Choosing operators to bound the splitting between two spin states: 6 electrons in 5 orbitals of metaboric acid with its O1–H bond stretched to 1.70 Å

Metaboric acid (BHO₂, SMILES OB=O, with its heavy atoms numbered from the left), with its O1–H bond stretched from 0.95 to 1.70 Å. Bond lengths in Å: B–O3 1.20. We keep 6 electrons in 5 localized RHF/6-31G* orbitals, and freeze the other 16. Filled in the mean field: 1 = sp(O3), 2 = σ(O1–H), 3 = π(B–O3). Empty: 4 = σ*(O1–H), 5 = π*(B–O3).

Let a_p and b_p remove an up and a down electron from orbital p, and E_pq = a_p†a_q + b_p†b_q. Then H = Σ h_pq E_pq + ½ Σ (pq|rs) (E_pq E_rs − δ_qr E_ps) is defined by these rounded integrals, with h_pq = h_qp and (pq|rs) = (qp|rs) = (rs|pq). Any others are set to zero. That can drop small repulsion integrals, apart from their mean field, which we add to h. With that and the rounding, this H is only a model of the active space. Energies are in millihartree.
h11 = −3102, h22 = −1916, h33 = −2725, h44 = −1484, h55 = −1849, h12 = −2, h14 = 11, h15 = −2, h23 = 48, h24 = −212, h25 = 35, h34 = −120, h35 = 372, h45 = 77
(11|11) = 867, (11|22) = 176, (11|33) = 624, (11|44) = 155, (11|55) = 415, (22|22) = 557, (22|33) = 211, (22|44) = 499, (22|55) = 312, (33|33) = 639, (33|44) = 182, (33|55) = 457, (44|44) = 576, (44|55) = 248, (55|55) = 472
(13|13) = 61, (15|15) = 32, (23|23) = 4, (24|24) = 174, (25|25) = 32, (34|34) = 9, (35|35) = 107, (45|45) = 15
(11|14) = −7, (11|15) = 2, (11|23) = −7, (11|24) = 26, (11|25) = −25, (11|34) = 51, (11|35) = −178, (11|45) = −28, (22|14) = 3, (22|23) = 11, (22|24) = 93, (22|25) = 68, (22|34) = −17, (22|35) = 41, (22|45) = 47, (33|14) = −4, (33|23) = −13, (33|24) = 32, (33|25) = −31, (33|34) = 47, (33|35) = −129, (33|45) = −24, (44|14) = 4, (44|15) = 2, (44|23) = 22, (44|24) = −40, (44|25) = 59, (44|34) = −33, (44|35) = 27, (44|45) = 24, (55|12) = 2, (55|23) = −19, (55|24) = 74, (55|25) = −26, (55|34) = 21
(12|15) = −2, (12|24) = 2, (13|14) = 8, (13|15) = −39, (14|15) = −5, (14|35) = 2, (15|24) = −2, (15|25) = 2, (23|24) = −11, (23|25) = 8, (23|34) = −3, (23|35) = −6, (24|25) = 26, (24|34) = 17, (24|35) = 11, (24|45) = 38, (25|34) = −4, (25|35) = −4, (25|45) = 18, (34|35) = −19, (35|45) = 12

Let E₁ be the lowest energy of this finite-basis H for 6 electrons with total spin 0 (sector 1), and E₂ that for 6 electrons with total spin 1 (sector 2), in the same orbitals. To bound E₂ − E₁ we need both energies from both sides. ⟨H⟩ is linear in the moments γ_pq = ⟨E_pq⟩ and Γ(pq|rs) = ⟨E_pq E_rs⟩ − δ_qr γ_ps, the spin-free one- and two-electron reduced density matrices (RDMs). As H is real, we can take the state to be real, with γ_pq = γ_qp and Γ(pq|rs) = Γ(rs|pq) = Γ(qp|sr). Minimizing ⟨H⟩ over all values of the moments that meet a chosen set of necessary conditions is a semidefinite program, and gives a lower bound (the variational 2-RDM method, or bootstrap).

Our operators are the excitations E_pq, the triplet excitations M_pq = √6 b_p†a_q, the singlet pairs S_pq = b_q a_p + b_p a_q, the triplet pairs T_pq = √6 a_q a_p, the hole pairs S† and T†, and c_p = √2 a_p and c†. The square roots only clear fractions. Averaging a state over all directions of its spin leaves γ and Γ unchanged, so we always do so, for trial states too. Then γ and Γ determine the averages of our operators' products. Normal ordering gives
⟨E_pq†E_rs⟩ = δ_pr γ_qs + Γ(qp|rs)
⟨M_pq†M_rs⟩ = 3δ_pr γ_qs − Γ(qp|rs) − 2Γ(qs|rp)
⟨S_pq†S_rs⟩ = Γ(pr|qs) + Γ(ps|qr)
For holes, add 2δ_pq w_rs + 2δ_rs w_pq − δ_ps w_rq − δ_rq w_ps to each Γ(pq|rs), where w = δ − γ.

The N-representability conditions that we impose are:
- Sum rules, two for the number of electrons and one for the total spin: in sector 1, Σ γ_pp = 6, Σ_r Γ(pq|rr) = 5γ_pq and Σ_r Γ(pr|rq) = −γ_pq, and in sector 2, Σ γ_pp = 6, Σ_r Γ(pq|rr) = 5γ_pq and Σ Γ(pq|qp) = −10.
- Box bounds: 0 ≤ γ_pp ≤ 2, 0 ≤ Γ(pp|qq) ≤ 4, and any other γ is within ±1 and Γ within ±2.
- ⟨A†A⟩ ≥ 0 for each single operator A above.
- The square O†O has ⟨O†O⟩ ≥ 0 for every real combination O of the operators in a chosen basis, so that their moment matrix ⟨A†B⟩ is positive semidefinite. It has a block for each type of operator, and the constant 1 counts as type E. Complete blocks give the P (S, T), Q (S†, T†) and G (E, M) conditions.

This H is small enough to diagonalize, so we do that first. To make a trial state for each sector, we take the main kets of its exact lowest state, and optimize and round their amplitudes. Each trial state, which we don't normalize, gives an upper bound. In its kets, pq creates the singlet pair a_p†b_q† + a_q†b_p†, pp creates a_p†b_p†, and a lone p creates a_p†.
ψ₁ = 200|11 22 33⟩ − 55|11 33 44⟩ − 21|11 22 55⟩ − 16|11 24 33⟩ + 10|11 23 44⟩ + 7|11 22 35⟩ + 7|11 22 45⟩ − 6|11 22 34⟩ + 6|11 44 55⟩ + 4|11 25 33⟩ + 4|11 25 34⟩ − 4|11 33 45⟩ − 3|11 22 44⟩ − 3|11 35 44⟩ − 3|22 33 55⟩ + 2|11 24 55⟩ − 2|11 33 55⟩
Its energy is U₁ ≈ −9573.886, and its correlation energy, counted from its first ket, is 65. The orbitals hold 2.00, 1.84, 1.96, 0.16 and 0.03 electrons, each rounded separately.

ψ₂ = 100|11 33 2 4⟩ + 35|11 22 3 4⟩ − 11|11 22 3 5⟩ − 11|11 55 2 4⟩ + 7|11 22 4 5⟩ − 6|11 33 4 5⟩ − 5|11 25 3 4⟩ − 3|11 33 2 5⟩ + 3|11 35 2 4⟩ − 3|11 44 2 5⟩ + 3|11 44 3 5⟩ − 2|11 24 3 5⟩ − 2|11 55 3 4⟩ − 2|33 55 2 4⟩
Its energy is U₂ ≈ −9451.050. The orbitals hold 2.00, 1.12, 1.85, 0.99 and 0.05 electrons, each rounded separately. We also solve each sector with complete blocks beforehand, and use those bounds and the exact energies to decide when to stop.

Each sector's gap is its U minus its lower bound, a gain is a rise of that bound, and the window on E₂ − E₁ is the sum of the two gaps. We use one basis for both sectors. We start from 21 operators, and add 21 by a quick search in sector 1 that, after each solve, takes the candidate with the highest estimated gain per operator. That gives this basis:
Block E: 1, E11, E14, E22, E24, E34, E35, E42, E44, E53, E54, E55
Block M: M22, M24, M25, M32, M34, M35, M42, M44, M45, M52, M54
Block S: S22, S24, S25, S33, S44
Block S†: S11†, S22†, S24†, S33†, S34†, S35†, S44†, S55†
Block T: T24
Block T†: T24†
Block c: c2, c4
Block c†: c2†, c4†
The bounds are then −9809.2 and −10013.

At each step we look for single operators or groups of up to three that would rule out either sector's minimizer, and shortlist them by cheap estimates that use the trial states. We try each candidate by solving both sectors again, and keep the one that narrows the window most per operator. Those that we show or work through are picked afterwards: the winner, the best for each sector alone, and a sample that favours the better ones. We give each with the lowest eigenvalue that its block would have at each sector's minimizer. It can gain only where that is negative. Choices are made before rounding, and ties or very near ties are broken arbitrarily. Gains, losses and computed bounds follow from the rounded gaps, so a very small gain or loss shows as zero. Moments, matrix entries, weights and other diagnostics are each rounded from unrounded values, so they can disagree in the last digits, or show as zero when small. Numbers are computed in floating point unless they are called proved. Proved bounds are rounded outwards, and their differences come from the printed numbers. By the minimizer we mean the optimal moments, taken near their analytic centre if they aren't unique.

The dual solution is a certificate: it writes ⟨H⟩ as the bound plus nonnegative terms, such as weighted squares. A term's slack is its value in ψ, so the slacks add up to the gap and show where the bound, or ψ, falls short. In a tight certificate, an operator's square can therefore have a large weight only if the operator nearly annihilates ψ. A certificate's split into squares isn't unique, so squares that we quote in different places can come from different splits.

Step 1. The gaps are 235.3 and 562. We try 26 candidates, and show 7.
Sector 1. Terms with most slack, taking at most one from each block: the square of E11 + 0.49 E34 − 0.36 E53 − 1.83 + … with weight 117 has 27; the square of M45 − 0.35 M42 + 0.34 M34 − 0.28 M22 + … with weight 33 has 24.
The minimizer in sector 2 has Γ(13|51) = 2 (−0.06 in ψ₂; coefficient −78 in ⟨H⟩, counting every term with this moment), γ11 = 1.99, γ55 = 0.34, Γ(11|11) = 1.99, Γ(11|35) = 0.34, Γ(33|55) = 0.18 and Γ(35|53) = −0.07. For O = M11 + 0.9 M35,
⟨O†O⟩ = [3γ11 − 3Γ(11|11)] + 0.81[3γ55 − 2Γ(33|55) − Γ(35|53)] − 1.8[Γ(11|35) + 2Γ(13|51)] = 0.00 + 0.59 − 7.81 = −7.22, against 0.08 in ψ₂.
add | eigenvalue in sector 1 | in sector 2 | gain in sector 1 | in sector 2
M11 | −5.5 | −9.4 | 35.6 | 215
M11, M15, M51 | −14 | −19 | 72.9 | 251
M14 | −7.6 | −7.3 | 21.0 | 19
S15 | −3.7 | −3.8 | 14.8 | 15
S45 | −1.0 | −1.3 | 41.3 | 84
S14† | −3.9 | −4.0 | 8.6 | 8
S45† | −3.8 | −3.9 | 59.0 | 90
We keep M11, which flips the spin in sp(O3).

Step 2. The gaps are 199.7 and 347. We try 26 candidates, and show 7.
Sector 1. Slack in each block or other part of the certificate, leaving out any that rounds to zero: box bounds 131, single operators 2, E 32, M 27, S 2, S† 6.
The minimizer in sector 1 has Γ(25|53) = −2 (0.01 in ψ₁; coefficient −8 in ⟨H⟩), γ55 = 0.19, Γ(25|52) = 0.07 and Γ(35|53) = −0.02. For O = E25 + E35,
⟨O†O⟩ = [γ55 + Γ(25|52)] + [γ55 + Γ(35|53)] + 2Γ(25|53) = 0.26 + 0.17 − 4.00 = −3.57, against 0.05 in ψ₁.
add | eigenvalue 1 | eigenvalue 2 | gain 1 | gain 2
E12, E51 | −7.0 | −7.0 | 75.2 | 76
E25 | −2.6 | −2.0 | 44.1 | 103
E32 | −2.3 | −2.4 | 22.9 | 38
E51 | −4.6 | −4.6 | 40.7 | 41
M51 | −10 | −10 | 23.2 | 20
S45 | −0.76 | −1.2 | 30.4 | 78
S25† | −4.1 | −5.0 | 29.2 | 19
We keep E25, which moves an electron from π*(B–O3) to σ(O1–H). Since E25 takes an electron from the nearly empty π*(B–O3), it nearly annihilates ψ₂, and its square averages to only 0.026 there. The new certificate in sector 2 has E25 in the square of E44 + 0.74 E22 + 0.46 E25 − 0.1 E55 − 1.64 + …, with weight 152, and its cross terms with E25 supply −14 of the coefficient −52 of Γ(25|55) in ⟨H⟩.

Step 3. The gaps are 155.6 and 243.7. We try 21 candidates, and show 7.
The minimizer in sector 1 has Γ(12|24) = −2 (0.00 in ψ₁; coefficient 4 in ⟨H⟩), γ22 = 1.77, γ44 = 0.36, Γ(11|44) = 0.70, Γ(14|22) = −0.22, Γ(14|41) = −0.33 and Γ(22|22) = 1.73. For O = M14 − M22,
⟨O†O⟩ = [3γ44 − 2Γ(11|44) − Γ(14|41)] + [3γ22 − 3Γ(22|22)] + 2[2Γ(12|24) + Γ(14|22)] = 0.01 + 0.12 − 8.44 = −8.31, against 0.05 in ψ₁.
add | eigenvalue 1 | eigenvalue 2 | gain 1 | gain 2
E15 | −5.0 | −5.1 | 43.4 | 42.8
E32 | −0.23 | −1.5 | 3.9 | 29.2
E51 | −4.9 | −5.0 | 49.4 | 48.7
M12 | −9.4 | −10 | 21.9 | 22.5
M14 | −7.5 | −7.0 | 20.3 | 18.1
S25† | −3.9 | −3.8 | 8.6 | 9.7
T14†, T45† | −2.1 | −2.3 | 5.3 | 4.8
We keep E51, which moves an electron from sp(O3) to π*(B–O3).

Step 4. The gaps are 106.2 and 195.0. We try 22 candidates, and show 7.
The minimizer in sector 1 has Γ(12|15) = 2 (0.00 in ψ₁; coefficient −4 in ⟨H⟩), Γ(11|12) = 1.51 (0.00 in ψ₁; coefficient 0 in ⟨H⟩), Γ(11|15) = −1.99 (0.00 in ψ₁; coefficient 4 in ⟨H⟩), γ11 = 1.98, γ12 = 1, γ22 = 1.76, Γ(11|11) = 1.96, Γ(12|21) = −1.74 and Γ(15|51) = −0.12. For O = E12 − 0.7 E51 − 0.6 E11,
⟨O†O⟩ = [γ22 + Γ(12|21)] + 0.49[γ11 + Γ(15|51)] + 0.36[γ11 + Γ(11|11)] − 1.4Γ(12|15) − 1.2[γ12 + Γ(11|12)] + 0.84Γ(11|15) = 0.02 + 0.91 + 1.42 − 2.80 − 3.01 − 1.67 = −5.13, against 2.4 in ψ₁.
add | eigenvalue 1 | eigenvalue 2 | gain 1 | gain 2
E12 | −5.0 | −5.0 | 35.0 | 35.0
M12 | −8.2 | −8.2 | 17.8 | 18.9
M12, M21, M55 | −13 | −13 | 43.7 | 49.8
M14 | −5.9 | −5.3 | 11.5 | 11.3
S15 | −3.9 | −3.8 | 15.5 | 15.0
S45 | −0.58 | −1.0 | 17.5 | 43.8
S14† | −4.0 | −4.0 | 8.6 | 8.0
We keep E12, which moves an electron from σ(O1–H) to sp(O3). Since E12 puts an electron into the nearly full sp(O3), it nearly annihilates ψ₂, and its square averages to only 0.0003 there. The new certificate in sector 2 has E12 in the square of E12 + 0.4 E14 + 0.22 E24 − 0.22 + …, with weight 8.9, and its cross terms with E12 supply all of the coefficient 4 of Γ(12|42) in ⟨H⟩.

Step 5. The gaps are 71.2 and 160.0. We try 24 candidates, and show 6.
Sector 1. Slack by part: box bounds 10, single operators 2, E 38, M 13, S 2, S† 6.
Sector 1. The off-diagonal moments that lower the minimizer's energy most, relative to ψ₁, are γ34 = 0.14 (−0.04 in ψ₁; coefficient −240 in ⟨H⟩), Γ(34|35) = 0.70 (0.06 in ψ₁; coefficient −38 in ⟨H⟩) and Γ(22|45) = −0.25 (−0.02 in ψ₁; coefficient 94 in ⟨H⟩).
Sector 2. Slack by part: box bounds 26, single operators 4, E 77, M 41, S 5, S† 7.
Sector 2. Terms with most slack: the square of E44 − 0.84 E11 + 0.76 E22 + 0.43 E35 + … with weight 123 has 27; the square of M25 − 0.54 M45 + 0.53 M24 − 0.37 M34 + … with weight 33 has 24; 12(2 + Γ(11|23)) has 17.
The minimizer in sector 2 has Γ(44|45) = −0.43 (0.00 in ψ₂; coefficient 48 in ⟨H⟩), Γ(44|44) = 0.09, Γ(44|55) = 0.43 and Γ(45|54) = −0.30. For O = S44 + S45,
⟨O†O⟩ = 2Γ(44|44) + [Γ(44|55) + Γ(45|54)] + 4Γ(44|45) = 0.18 + 0.13 − 1.72 = −1.41, against 0.02 in ψ₂.
add | eigenvalue 1 | eigenvalue 2 | gain 1 | gain 2
M15 | −3.9 | −3.9 | 16.2 | 15.7
M21 | −2.1 | −0.27 | 2.4 | 0.0
S45 | −0.58 | −1.0 | 17.5 | 44.1
S45† | −0.94 | −1.2 | 18.6 | 29.4
T15, T25 | −1.8 | −1.7 | 10.6 | 12.1
T13†, T23† | −1.5 | −0.021 | 6.2 | 0.0
We keep S45, which takes a singlet pair from σ*(O1–H) and π*(B–O3). The new certificate in sector 2 has S45 in the square of S45 + 0.45 S44 + 0.44 S25 + 0.38 S24 + …, with weight 52, and its cross terms with S45 supply 40 of the coefficient 118 of Γ(25|44) in ⟨H⟩.

Step 6. The gaps are 53.7 and 115.9. We try 27 candidates, and show 8.
Sector 1. Terms with most slack: the square of E35 + 0.73 E24 + 0.69 E42 − 0.65 E51 + … with weight 5.9 has 10; the square of M34 + 0.51 M45 + 0.44 M44 − 0.34 M24 + … with weight 33 has 8; 4.0(2 + Γ(15|52)) has 8.
The minimizer in sector 2 has Γ(11|23) = −2 (−0.60 in ψ₂; coefficient −14 in ⟨H⟩) and Γ(23|34) = 0.67 (0.00 in ψ₂; coefficient −6 in ⟨H⟩). For A = E32, B = E34 and C = E11,
⟨A†A⟩ = γ22 + Γ(23|32) = 0
⟨A†B⟩ = γ24 + Γ(23|34) = 0.73, ⟨B†B⟩ = γ44 + Γ(34|43) = 0.18
⟨A†C⟩ = Γ(11|23) = −2, ⟨B†C⟩ = Γ(11|34) = 0.40, ⟨C†C⟩ = γ11 + Γ(11|11) = 3.83
So O = A − 0.6B + 0.4C has ⟨O†O⟩ = −2.0, against 0.30 in ψ₂.
add | eigenvalue 1 | eigenvalue 2 | gain 1 | gain 2
E15 | −3.1 | −3.0 | 18.1 | 20.2
E32 | −0.34 | −1.7 | 4.8 | 34.4
M12 | −2.2 | −1.2 | 2.9 | 0.4
M15 | −4.0 | −3.9 | 17.1 | 17.0
M15, M51, M55 | −7.4 | −6.8 | 21.3 | 22.9
M51 | −4.1 | −4.3 | 6.0 | 6.1
S35 | −0.069 | −0.32 | 2.2 | 3.1
T12†, T13† | −0.28 | −2.1 | 0.9 | 15.6
We keep E32, which moves an electron from σ(O1–H) to π(B–O3).

Step 7. The gaps are 48.9 and 81.5. We try 26 candidates, and show 8.
Sector 1. Off the diagonal, the energy is lowered most by γ34 = 0.13 (−0.04 in ψ₁; coefficient −240 in ⟨H⟩), Γ(11|35) = 0.21 (0.13 in ψ₁; coefficient −356 in ⟨H⟩), Γ(33|35) = 0.14 (0.07 in ψ₁; coefficient −258 in ⟨H⟩) and Γ(35|35) = −0.35 (−0.21 in ψ₁; coefficient 107 in ⟨H⟩).
The minimizer in sector 1 has Γ(24|34) = −0.27 (−0.09 in ψ₁; coefficient 34 in ⟨H⟩), Γ(22|22) = 1.78, Γ(22|23) = −0.01, Γ(22|33) = 3.45, Γ(23|32) = −1.71, Γ(24|24) = −0.50 and Γ(44|44) = 0.152. For O = S44 + 0.3 S22 + 0.3 S23,
⟨O†O⟩ = 2Γ(44|44) + 0.18Γ(22|22) + 0.09[Γ(22|33) + Γ(23|32)] + 1.2Γ(24|24) + 1.2Γ(24|34) + 0.36Γ(22|23) = 0.304 + 0.320 + 0.157 − 0.600 − 0.324 − 0.004 = −0.147, against 0.076 in ψ₁.
add | eigenvalue 1 | eigenvalue 2 | gain 1 | gain 2
E15 | −3.2 | −3.1 | 19.7 | 20.0
E45 | −0.070 | −0.35 | 4.1 | 15.1
M15 | −3.9 | −3.8 | 16.8 | 15.8
M33 | −0.084 | −0.18 | 2.2 | 3.1
S23 | −0.15 | −0.13 | 7.2 | 2.2
S35 | −0.053 | −0.32 | 2.5 | 4.9
S15† | −3.1 | −2.9 | 4.4 | 6.4
T15, T25 | −1.8 | −1.6 | 7.0 | 6.1
We keep E15, which moves an electron from π*(B–O3) to sp(O3). The new certificate in sector 2 has E15 in the square of E15 − 0.16 E12 − 0.12 E14 + 0.02 E25 + …, with weight 98, and its cross terms with E15 supply all of the coefficient 4 of Γ(15|52) in ⟨H⟩.

Step 8. The gaps are 29.23 and 61.5. We try 29 candidates, and show 7.
Sector 1. Slack by part: single operators 0.1, E 13.9, M 8.3, S 2.7, S† 4.2.
Sector 1. Terms with most slack: the square of M34 + 0.88 M45 + 0.7 M44 − 0.4 M35 + … with weight 15 has 5; the square of E35 − 0.84 E11 + 0.23 E22 + 1.12 + … with weight 128 has 4.4; the square of S33† + 0.98 S22† + 0.62 S24† − 0.57 S35† + … with weight 45 has 3.2.
The minimizer in sector 2 has γ34 = 0.24 (0.00 in ψ₂; coefficient −240 in ⟨H⟩) and γ33 = 1.59 (1.85 in ψ₂). For A = E24, B = E23 and C = E22,
⟨A†A⟩ = γ44 + Γ(24|42) = 0.10
⟨A†B⟩ = γ34 + Γ(23|42) = 0.21, ⟨B†B⟩ = γ33 + Γ(23|32) = 0.39
⟨A†C⟩ = γ24 + Γ(22|24) = 0.11, ⟨B†C⟩ = γ23 + Γ(22|23) = −0.69, ⟨C†C⟩ = γ22 + Γ(22|22) = 2.12
So O = A − 0.8B − 0.3C has ⟨O†O⟩ = −0.19, against 0.39 in ψ₂.
add | eigenvalue 1 | eigenvalue 2 | gain 1 | gain 2
E23 | −0.051 | −0.23 | 6.39 | 25.9
M14 | −2.5 | −0.28 | 0.35 | 0.0
M53 | −0.20 | −0.18 | 5.54 | 2.6
S35 | −0.059 | −0.31 | 2.36 | 4.5
S45† | −0.26 | −0.33 | 10.80 | 10.5
T25, T35 | −0.074 | −0.012 | 1.76 | 0.0
T13†, T15† | −0.020 | −0.014 | 0.26 | 0.4
We keep E23, which moves an electron from π(B–O3) to σ(O1–H). The new certificate in sector 2 has E23 in the square of E44 + 0.8 E22 − 0.42 E24 + 0.22 E23 − 1.68 + …, with weight 233, and its cross terms with E23 supply −44 of the coefficient −240 of γ34 in ⟨H⟩.

Step 9. The gaps are 22.84 and 35.6. We try 29 candidates, and show 9.
The minimizer in sector 1 has Γ(14|15) = 0.19 (0.00 in ψ₁; coefficient −10 in ⟨H⟩) and Γ(34|35) = 0.22 (0.06 in ψ₁; coefficient −38 in ⟨H⟩). For A = S11†, B = S33† and C = S45†,
⟨A†A⟩ = 4 − 4γ11 + 2Γ(11|11) = 0.01
⟨A†B⟩ = 2Γ(13|13) = 0.02, ⟨B†B⟩ = 4 − 4γ33 + 2Γ(33|33) = 0.10
⟨A†C⟩ = 2Γ(14|15) = 0.38, ⟨B†C⟩ = 2Γ(34|35) = 0.44, ⟨C†C⟩ = 2 − γ44 − γ55 + Γ(44|55) + Γ(45|54) = 1.77
So O = A + 0.6B − 0.3C has ⟨O†O⟩ = −0.16, against 0.14 in ψ₁.
add | eigenvalue 1 | eigenvalue 2 | gain 1 | gain 2
E43 | −0.091 | −0.050 | 8.18 | 5.2
E45 | −0.21 | −0.36 | 1.79 | 11.4
M12 | −2.8 | −0.16 | 0.57 | 0.0
M13 | −3.7 | −0.014 | 0.09 | 0.0
M23 | −0.083 | −0.016 | 1.98 | 0.1
S23 | −0.093 | −0.039 | 3.46 | 0.9
S45† | −0.19 | −0.24 | 7.21 | 7.4
T25, T35, T45 | −0.036 | −0.11 | 0.65 | 0.6
T14†, T15†, T34† | −0.73 | −0.14 | 0.69 | 0.8
We keep S45†, which puts a singlet pair into σ*(O1–H) and π*(B–O3).

Step 10. The gaps are 15.63 and 28.21. We try 29 candidates, and show 7.
Sector 1. Terms with most slack: the square of E35 − 0.68 E44 − 0.51 E22 + 1.97 + … with weight 91 has 3.0; the square of M24 − 0.96 M11 − 0.93 M35 − 0.78 M22 + … with weight 8.5 has 2.4; the square of S22† + 0.94 S33† + 0.63 S24† + 0.61 S11† + … with weight 52 has 1.9.
The minimizer in sector 2 has Γ(34|44) = 0.063 (0.00 in ψ₂; coefficient −66 in ⟨H⟩), Γ(24|44) = 0.025 (0.002 in ψ₂; coefficient −80 in ⟨H⟩), Γ(33|44) = 1.57 (1.83 in ψ₂), Γ(22|44) = 1.10, Γ(23|44) = −0.26, Γ(24|42) = −0.90, Γ(24|43) = 0.02, Γ(34|43) = −0.91 and Γ(44|44) = 0.011. For O = S44 − 0.5 S24 − 0.4 S34,
⟨O†O⟩ = 2Γ(44|44) + 0.25[Γ(22|44) + Γ(24|42)] + 0.16[Γ(33|44) + Γ(34|43)] − 2Γ(24|44) − 1.6Γ(34|44) + 0.4[Γ(23|44) + Γ(24|43)] = 0.022 + 0.050 + 0.106 − 0.050 − 0.101 − 0.096 = −0.069, against 0.045 in ψ₂.
add | eigenvalue 1 | eigenvalue 2 | gain 1 | gain 2
E45 | −0.31 | −0.24 | 1.70 | 9.52
M53 | −0.10 | −0.094 | 2.75 | 1.34
S23, S34, S35 | −0.072 | −0.21 | 3.00 | 6.72
S34 | −0.026 | −0.079 | 0.56 | 2.91
S25† | −0.12 | −0.21 | 0.61 | 4.21
T15, T45 | −0.23 | 0.26 | 0.13 | 0.00
T23†, T45† | −0.014 | 0.31 | 0.37 | 0.00
We keep E45, which moves an electron from π*(B–O3) to σ*(O1–H).

Step 11. The gaps are 13.93 and 18.69. We try 28 candidates, and show 8.
Sector 1. Slack by part: single operators 0.1, E 7.6, M 3.3, S 0.5, S† 2.4.
The minimizer in sector 2 has Γ(25|34) = 0.227 (0.04 in ψ₂; coefficient −8 in ⟨H⟩), γ22 = 1.19, γ44 = 0.968, Γ(25|52) = −0.02 and Γ(34|43) = −0.951. For O = E34 − 0.2 E52,
⟨O†O⟩ = [γ44 + Γ(34|43)] + 0.04[γ22 + Γ(25|52)] − 0.4Γ(25|34) = 0.017 + 0.047 − 0.091 = −0.027, against 0.046 in ψ₂.
add | eigenvalue 1 | eigenvalue 2 | gain 1 | gain 2
E52 | −0.037 | −0.078 | 2.46 | 4.55
M12 | −0.59 | −0.018 | 0.25 | 0.01
M15 | −0.53 | −0.084 | 0.18 | 0.11
M53 | −0.10 | −0.056 | 2.50 | 1.02
S14 | −0.0054 | −0.028 | 0.01 | 0.42
S15, S35 | −0.24 | −0.047 | 0.05 | 0.80
S34 | −0.036 | −0.062 | 1.05 | 2.05
S23† | −0.052 | −0.14 | 1.43 | 4.09
We keep E52, which moves an electron from σ(O1–H) to π*(B–O3).

Step 12. The gaps are 11.47 and 14.14. We try 29 candidates, and show 9.
The minimizer in sector 1 has Γ(13|22) = −0.56 (0.00 in ψ₁; coefficient 0 in ⟨H⟩), γ22 = 1.84, Γ(11|22) = 3.66, Γ(12|21) = −1.83, Γ(12|23) = 0.00, Γ(22|33) = 3.59 and Γ(23|32) = −1.79. For O = M12 − M32,
⟨O†O⟩ = [3γ22 − 2Γ(11|22) − Γ(12|21)] + [3γ22 − 2Γ(22|33) − Γ(23|32)] + 2[Γ(12|23) + 2Γ(13|22)] = 0.03 + 0.13 − 2.24 = −2.08, against 0.09 in ψ₁.
add | eigenvalue 1 | eigenvalue 2 | gain 1 | gain 2
E21 | −0.19 | −0.023 | 0.36 | 0.51
M12 | −1.1 | −0.026 | 0.33 | 0.00
M13 | −1.5 | −0.000012 | 0.00 | 0.00
M53 | −0.064 | −0.044 | 1.96 | 0.99
S11 | −0.0017 | −0.0071 | 0.02 | 0.13
S23 | −0.059 | −0.029 | 2.54 | 0.46
S23† | −0.041 | −0.12 | 1.00 | 2.98
T25, T34, T35 | −0.012 | −0.011 | 0.17 | 0.03
T15†, T25† | −0.037 | 0.024 | 0.05 | 0.00
We keep S23†, which puts a singlet pair into σ(O1–H) and π(B–O3).

Step 13. The gaps are 10.47 and 11.16. We try 28 candidates, and show 8.
Sector 2. Slack by part: E 7.1, M 0.7, S 0.5, S† 2.9.
The minimizer in sector 1 has γ34 = 0.04 (−0.04 in ψ₁; coefficient −240 in ⟨H⟩) and γ23 = −0.044 (−0.032 in ψ₁; coefficient 96 in ⟨H⟩). For A = M22, B = M23 and C = M24,
⟨A†A⟩ = 3γ22 − 3Γ(22|22) = 0.039
⟨A†B⟩ = 3γ23 − 3Γ(22|23) = −0.13, ⟨B†B⟩ = 3γ33 − 2Γ(22|33) − Γ(23|32) = 0.40
⟨A†C⟩ = 3γ24 − 3Γ(22|24) = 0.13, ⟨B†C⟩ = 3γ34 − 2Γ(22|34) − Γ(23|42) = 0.04, ⟨C†C⟩ = 3γ44 − 2Γ(22|44) − Γ(24|42) = 0.44
So O = A + 0.3B − 0.3C has ⟨O†O⟩ = −0.049, against 0.016 in ψ₁.
add | eigenvalue 1 | eigenvalue 2 | gain 1 | gain 2
M14 | −1.0 | −0.024 | 0.33 | 0.00
M15 | −0.90 | −0.053 | 0.12 | 0.02
M23 | −0.053 | −0.0024 | 2.63 | 0.11
M43 | −0.052 | −0.000026 | 1.54 | 0.00
M53 | −0.039 | −0.034 | 1.34 | 0.87
S11 | −0.0035 | −0.0081 | 0.09 | 0.15
S35 | −0.00017 | −0.010 | 0.00 | 0.19
T12†, T14† | −0.22 | −0.0040 | 0.45 | 0.01
We keep M23, which moves an electron from π(B–O3) to σ(O1–H) and flips its spin. The new certificate in sector 1 has M23 in the square of M22 − 0.51 M24 + 0.43 M11 + 0.25 M23 + …, with weight 63, and its cross terms with M23 supply all of the coefficient 96 of γ23 in ⟨H⟩.

Step 14. The gaps are 7.84 and 11.05. We try 28 candidates, and show 6.
Sector 1. Slack by part: E 4.1, M 2.0, S 0.1, S† 1.6.
Sector 1. Terms with most slack: the square of E35 − 0.77 E24 + 0.64 E44 − 0.64 E11 + … with weight 63 has 1.3; the square of M11 + 0.52 M22 + 0.38 M35 − 0.35 M24 + … with weight 52 has 1.2.
Sector 2. Terms with most slack: the square of E35 − 0.75 E11 + 0.56 E22 + 0.48 E44 + … with weight 131 has 2.3; the square of S33† + 0.93 S24† + 0.71 S22† + 0.64 S11† + … with weight 48 has 1.8; the square of M11 + 0.42 M35 + 0.11 M45 − 0.09 M34 + … with weight 47 has 0.6.
The minimizer in sector 2 has Γ(11|55) = 0.154 (0.10 in ψ₂), Γ(13|55) = 0.041 (0.00 in ψ₂; coefficient 0 in ⟨H⟩), γ55 = 0.078, Γ(15|51) = −0.075, Γ(15|53) = −0.004, Γ(33|55) = 0.02 and Γ(35|53) = 0.01. For O = M15 + 0.4 M35,
⟨O†O⟩ = [3γ55 − 2Γ(11|55) − Γ(15|51)] + 0.16[3γ55 − 2Γ(33|55) − Γ(35|53)] − 0.8[2Γ(13|55) + Γ(15|53)] = 0.001 + 0.029 − 0.062 = −0.032, against 0.019 in ψ₂.
add | eigenvalue 1 | eigenvalue 2 | gain 1 | gain 2
M15 | −0.86 | −0.046 | 0.15 | 0.02
M53 | −0.047 | −0.040 | 1.42 | 1.00
M55 | −0.018 | −0.063 | 0.55 | 0.88
S55 | −0.059 | −0.065 | 0.80 | 0.72
S13† | −1.0 | −0.077 | 0.77 | 0.05
T14† | −0.16 | 0.0078 | 0.16 | 0.00
We keep M53, which moves an electron from π(B–O3) to π*(B–O3) and flips its spin. To see why M35 and M53 go together, note that M35|11 22 55⟩ = −M53|11 22 33⟩. These kets have amplitudes −21 and 200 in ψ₁, so they cancel in M35 − 0.1 M53. Its square averages to 0.0092 in ψ₁, against 0.074 for M35 alone. The new certificate in sector 1 has M53 in the square of M11 + 0.7 M35 + 0.44 M22 − 0.19 M24 − 0.09 M53 + …, with weight 38, and its cross terms with M53 supply −2.7 of the coefficient −8 of Γ(25|34) in ⟨H⟩.

Step 15. The gaps are 6.42 and 10.05. We try 28 candidates, and show 8.
The minimizer in sector 1 has Γ(13|44) = −0.41 (0.00 in ψ₁; coefficient 0 in ⟨H⟩). For A = M14 and B = M34,
⟨A†A⟩ = 3γ44 − 2Γ(11|44) − Γ(14|41) = 0.01
⟨A†B⟩ = −2Γ(13|44) − Γ(14|43) = 0.82, ⟨B†B⟩ = 3γ44 − 2Γ(33|44) − Γ(34|43) = 0.08
So O = A − B has ⟨O†O⟩ = −1.6, against 0.03 in ψ₁.
add | eigenvalue 1 | eigenvalue 2 | gain 1 | gain 2
E43 | −0.0089 | −0.020 | 1.46 | 0.62
M14 | −0.83 | −0.022 | 0.28 | 0.00
M43 | −0.026 | −0.000028 | 0.37 | 0.00
S15 | −0.00088 | −0.0041 | 0.00 | 0.10
S15, S35 | −0.39 | −0.033 | 0.07 | 0.47
S23 | −0.014 | −0.020 | 0.63 | 0.31
S25† | −0.079 | −0.075 | 0.22 | 0.82
T12†, T14† | −0.18 | −0.0078 | 0.39 | 0.08
We keep E43, which moves an electron from π(B–O3) to σ*(O1–H).

Step 16. The gaps are 4.96 and 9.43. We try 28 candidates, and show 6.
Sector 1. Slack by part: E 2.7, M 1.2, S 0.1, S† 1.0.
Sector 1. Terms with most slack: the square of E24 + 0.78 E35 − 0.52 E44 + 0.97 + … with weight 70 has 1.0; the square of S22† + 0.8 S11† + 0.55 S33† + 0.34 S24† + … with weight 55 has 0.8.
Sector 1. Off the diagonal, the energy is lowered most by γ24 = −0.094 (−0.104 in ψ₁; coefficient −424 in ⟨H⟩), Γ(35|35) = −0.233 (−0.206 in ψ₁; coefficient 107 in ⟨H⟩) and Γ(25|25) = −0.09 (−0.02 in ψ₁; coefficient 32 in ⟨H⟩).
The minimizer in sector 2 has Γ(15|51) = −0.073 (−0.049 in ψ₂; coefficient 32 in ⟨H⟩) and Γ(12|15) = 0.09 (0.00 in ψ₂; coefficient −4 in ⟨H⟩). For A = E15, B = E24 and C = E21,
⟨A†A⟩ = γ55 + Γ(15|51) = 0.002
⟨A†B⟩ = Γ(15|42) = 0.000, ⟨B†B⟩ = γ44 + Γ(24|42) = 0.009
⟨A†C⟩ = Γ(12|15) = 0.085, ⟨B†C⟩ = γ14 + Γ(12|24) = −0.06, ⟨C†C⟩ = γ11 + Γ(12|21) = 0.84
So O = A − 0.5B − 0.1C has ⟨O†O⟩ = −0.010, against 0.011 in ψ₂.
add | eigenvalue 1 | eigenvalue 2 | gain 1 | gain 2
E21 | −0.059 | −0.018 | 0.37 | 0.41
M55 | −0.023 | −0.070 | 0.54 | 0.59
S15 | −0.00055 | −0.0041 | 0.00 | 0.10
S23 | −0.0056 | −0.0093 | 0.08 | 0.17
S55 | −0.057 | −0.068 | 0.67 | 0.72
S25† | −0.050 | −0.077 | 0.12 | 0.97
We keep S55, which takes a singlet pair from π*(B–O3). Note that S55|11 55 2 4⟩ = S33|11 33 2 4⟩. These kets have amplitudes −11 and 100 in ψ₂, so they cancel in S55 + 0.11 S33. Its square averages to 0.0029 in ψ₂, against 0.044 for S55 alone. The new certificate in sector 2 has S55 in the square of S45 + 0.56 S44 + 0.48 S55 + 0.31 S24 + 0.06 S33 + …, with weight 17, and its cross terms with S55 supply 10 of the coefficient 36 of Γ(25|45) in ⟨H⟩.

With 16 operators added, the gaps are 4.29 and 8.71. We stop here to keep the program small. Complete blocks would leave 2.352 and 5.08. This is what each of the earlier choices is now worth:
operators | loss in sector 1 if removed | in sector 2
M11 | 1.86 | 197.4
E25 | 9.42 | 11.50
E51 | 8.24 | 8.16
E12 | 34.3 | 35.7
S45 | 0.33 | 0.73
E32 | 0.43 | 1.98
E15 | 12.84 | 12.31
E23 | 2.12 | 13.96
S45† | 1.75 | 1.66
E45 | 1.70 | 8.89
E52 | 1.09 | 3.33
S23† | 0.19 | 1.49
M23 | 1.64 | 0.21
M53 | 1.25 | 0.92
E43 | 1.32 | 0.62

The sum-of-squares certificate for the conditions that we chose, rounded to rational numbers and verified in exact arithmetic, proves E₁ ≥ −9578.18. These are some of its main squares:
weight | operator | slack
266 | E44 + 0.96 E22 − 0.23 E24 − 2.01 + … | 0.28
83 | S22† + 0.26 S44† + 0.17 S24† + 0.1 S23† + … | 0.27
76 | E24 + 0.46 E25 + 0.29 E45 − 0.59 + … | 0.23
57 | M22 − 0.62 M24 + 0.28 M11 + 0.27 M45 + … | 0.61
The sum E22 + E44 counts the electrons in σ(O1–H) and σ*(O1–H) together, and that number fluctuates much less than its parts: its variance is 0.011 in ψ₁, against 0.28 for E44 alone.

The sum-of-squares certificate for the conditions that we chose, rounded to rational numbers and verified in exact arithmetic, proves E₂ ≥ −9459.77. These are some of its main squares:
weight | operator | slack
270 | E44 + 0.74 E22 − 0.32 E24 − 1.58 + … | 0.5
156 | E35 − 0.62 E11 + 0.27 E55 + 0.93 + … | 1.5
80 | S33† − 0.55 S35† + 0.2 S34† + 0.12 S55† + … | 0.5
64 | S25 + 0.35 S44 + 0.31 S24 + 0.23 S45 + … | 0.4
Note that E44|11 33 2 4⟩ = |11 33 2 4⟩. So this ket of ψ₂ is annihilated by E44 − 1. Its square averages to 0.013 in ψ₂, against 1.0 for E44 alone.

With the trial states, we have proved −9578.18 ≤ E₁ ≤ −9573.88 and −9459.77 ≤ E₂ ≤ −9451.04, and so 114.11 ≤ E₂ − E₁ ≤ 127.14. In particular, sector 1 is the lower. This holds for this rounded H, and is not a bound for the real molecule. Our earlier diagonalization gave E₂ − E₁ ≈ 122.66.